Five particles of charge −1 and two of charge 1 in a parabolic dot, at coupling 0.21

In the 3D continuum and in oscillator units, H = Σ (pᵢ² + rᵢ²)/2 + 0.21Σ qᵢqⱼ/rᵢⱼ, with each pair counted once, q = −1 for five particles and q = 1 for two, and no exchange symmetry imposed. Bound the lowest energy E.

Final and intermediate bounds are rounded outwards (lower ones down, upper ones up). Gaps come from the printed numbers.

1. Hall and Post's identity. Σ pᵢ² = ((Σ pᵢ)² + Σ (pᵢ − pⱼ)²)/7, and the same holds for positions. A pair has r = rᵢⱼ, −i∇ = (pᵢ − pⱼ)/2 and g = (7/2)qᵢqⱼ times the coupling. H is the centre of mass, at 3/2, plus 2/7 of a sum over pairs of h = −∇² + r²/4 + g/r, with g = 0.735 for ten −− pairs, 0.735 for one ++ pair and −0.735 for ten +− pairs. Replacing each h by its lowest level bounds E from below. That is an s level, so only s levels count here. At g = 0 the first two are 3/2 and 7/2. In the first, ⟨1/r⟩ = √(2/π), which is between 0.79788 and 0.79789, ⟨r⟩ is twice that, and 1/r has the variance 1 − 2/π < 0.3634.

2. Shared kinetic energy and Bazley. An attraction can take a share t of the kinetic energy, which makes a hydrogen atom at −g²/(4t) and leaves an oscillator scaled by √(1 − t). By Cauchy–Schwarz, a repulsion lifts the lowest level by at least g/⟨r⟩, up to the next s level (Bazley).
g = 0.735: h ≥ 1.5 + min(0.735/(2·0.79789), 2) ≥ 1.96058
g = −0.735: h ≥ 1.5·√0.6 − 0.735²/(4·0.4) ≥ 0.82425
So E ≥ 3/2 + (22/7)·1.96058 + (20/7)·0.82425 ≥ 10.0168.

3. Temple's inequality. In the ground state at g = 0, h has the mean 3/2 + g√(2/π) and the variance g²(1 − 2/π). If the mean is below the second s level, the lowest is at least mean − variance/(second − mean). A repulsion only raises levels, and for an attraction, Weyl's inequality bounds the second s level by the oscillator's second plus the atom's first.
g = 0.735: the second s level is at least 3.5, and the mean is between 2.08644 and 2.08645, so h ≥ 2.08644 − 0.3634·0.735²/(3.5 − 2.08645) ≥ 1.94755, and step 2's value stays.
g = −0.735: the second s level is at least 3.5·√0.74 − 0.735²/(4·0.26) ≥ 2.491, and the mean is between 0.91355 and 0.91356, so h ≥ 0.91355 − 0.3634·0.735²/(2.491 − 0.91356) ≥ 0.78909, and step 2's value stays.
So Temple's inequality gains nothing here.

4. A squeezed Gaussian. Any state's mean energy bounds E from above. Take the ground state without charges, and multiply the variance of each relative (Jacobi) mode by some u, which makes its energy 0.75(u + 1/u). A pair whose variance is multiplied by s has ⟨1/r⟩ = √(2/π)/√s. A like pair has its group's factor. The variance of a +− pair comes from each particle's offset from its group's centre, with the share (n − 1)/(2n) for a group of n, and the rest from the centres' separation. Take u = 1.07 for the four modes within the negative charges, 0.92 for the mode within the positive charges and 0.84 for the motion of one sign against the other. A +− pair's variance is then multiplied by 0.4·1.07 + (1/4)·0.92 + 0.35·0.84 = 0.952.
The relative oscillators give 0.75·(4·(1.07 + 1/1.07) + 0.92 + 1/0.92 + 0.84 + 1/0.84) ≤ 9.04182, and the charges 0.21·√(2/π)·(10/√1.07 + 1/√0.92 − 10/√0.952) ≤ 0.07724. So E ≤ 3/2 + 9.04182 + 0.07724 ≤ 10.6191.

Result: 10.0168 ≤ E ≤ 10.6191. The gap is 35.9% of the attraction in the free ground state, 10·0.21·√(2/π) ≈ 1.68. That leaves open whether the charges raise or lower the energy from 21/2.

Second case. H = Σ (pᵢ² + rᵢ²)/2 + 0.29Σ qᵢqⱼ/rᵢⱼ, with each pair counted once, q = −1 for five particles and q = 1 for two, and no exchange symmetry imposed.

1. Hall and Post's identity. H is the centre of mass, at 3/2, plus 2/7 of a sum over pairs of h = −∇² + r²/4 + g/r, with g = 1.015 for ten −− pairs, 1.015 for one ++ pair and −1.015 for ten +− pairs.

2. Shared kinetic energy and Bazley.
g = 1.015: h ≥ 1.5 + min(1.015/(2·0.79789), 2) ≥ 2.1360
g = −1.015: h ≥ 1.5·√0.5 − 1.015²/(4·0.5) ≥ 0.5455
So E ≥ 3/2 + (22/7)·2.1360 + (20/7)·0.5455 ≥ 9.771.

3. Temple's inequality.
g = 1.015: the second s level is at least 3.5, and the mean is between 2.3098 and 2.3099, so h ≥ 2.3098 − 0.3634·1.015²/(3.5 − 2.3099) ≥ 1.9952, and step 2's value stays.
g = −1.015: the second s level is at least 3.5·√0.65 − 1.015²/(4·0.35) ≥ 2.085, and the mean is between 0.6901 and 0.6902, so h ≥ 0.6901 − 0.3634·1.015²/(2.085 − 0.6902) ≥ 0.4216, and step 2's value stays.
So Temple's inequality gains nothing here.

4. A squeezed Gaussian. Take u = 1.1 for the four modes within the negative charges, 0.9 for the mode within the positive charges and 0.8 for the motion of one sign against the other. A +− pair's variance is then multiplied by 0.4·1.1 + (1/4)·0.9 + 0.35·0.8 = 0.945.
The relative oscillators give 0.75·(4·(1.1 + 1/1.1) + 0.9 + 1/0.9 + 0.8 + 1/0.8) ≤ 9.0732, and the charges 0.29·√(2/π)·(10/√1.1 + 1/√0.9 − 10/√0.945) ≤ 0.0699. So E ≤ 3/2 + 9.0732 + 0.0699 ≤ 10.644.

Result: 9.771 ≤ E ≤ 10.644. The gap is 37.8% of the attraction in the free ground state, 10·0.29·√(2/π) ≈ 2.31. That leaves open whether the charges raise or lower the energy from 21/2.

Third case. H = Σ (pᵢ² + rᵢ²)/2 + 0.4Σ qᵢqⱼ/rᵢⱼ, with each pair counted once, q = −1 for five particles and q = 1 for two, and no exchange symmetry imposed.

1. Hall and Post's identity. H is the centre of mass, at 3/2, plus 2/7 of a sum over pairs of h = −∇² + r²/4 + g/r, with g = 1.4 for ten −− pairs, 1.4 for one ++ pair and −1.4 for ten +− pairs.

2. Shared kinetic energy and Bazley.
g = 1.4: h ≥ 1.5 + min(1.4/(2·0.79789), 2) ≥ 2.3773
g = −1.4: h ≥ 1.5·√0.4 − 1.4²/(4·0.6) ≥ 0.1320
So E ≥ 3/2 + (22/7)·2.3773 + (20/7)·0.1320 ≥ 9.348.

3. Temple's inequality.
g = 1.4: the second s level is at least 3.5, and the mean is between 2.6170 and 2.6171, so h ≥ 2.6170 − 0.3634·1.4²/(3.5 − 2.6171) ≥ 1.8102, and step 2's value stays.
g = −1.4: the second s level is at least 3.5·√0.55 − 1.4²/(4·0.45) ≥ 1.506, and the mean is between 0.3829 and 0.3830, so h ≥ 0.3829 − 0.3634·1.4²/(1.506 − 0.3830) ≥ −0.2514, and step 2's value stays.
So Temple's inequality gains nothing here.

4. A squeezed Gaussian. Take u = 1.12 for the four modes within the negative charges, 0.9 for the mode within the positive charges and 0.74 for the motion of one sign against the other. A +− pair's variance is then multiplied by 0.4·1.12 + (1/4)·0.9 + 0.35·0.74 = 0.932.
The relative oscillators give 0.75·(4·(1.12 + 1/1.12) + 0.9 + 1/0.9 + 0.74 + 1/0.74) ≤ 9.1155, and the charges 0.4·√(2/π)·(10/√1.12 + 1/√0.9 − 10/√0.932) ≤ 0.0463. So E ≤ 3/2 + 9.1155 + 0.0463 ≤ 10.662.

Result: 9.348 ≤ E ≤ 10.662. The gap is 41.2% of the attraction in the free ground state, 10·0.4·√(2/π) ≈ 3.19. That leaves open whether the charges raise or lower the energy from 21/2.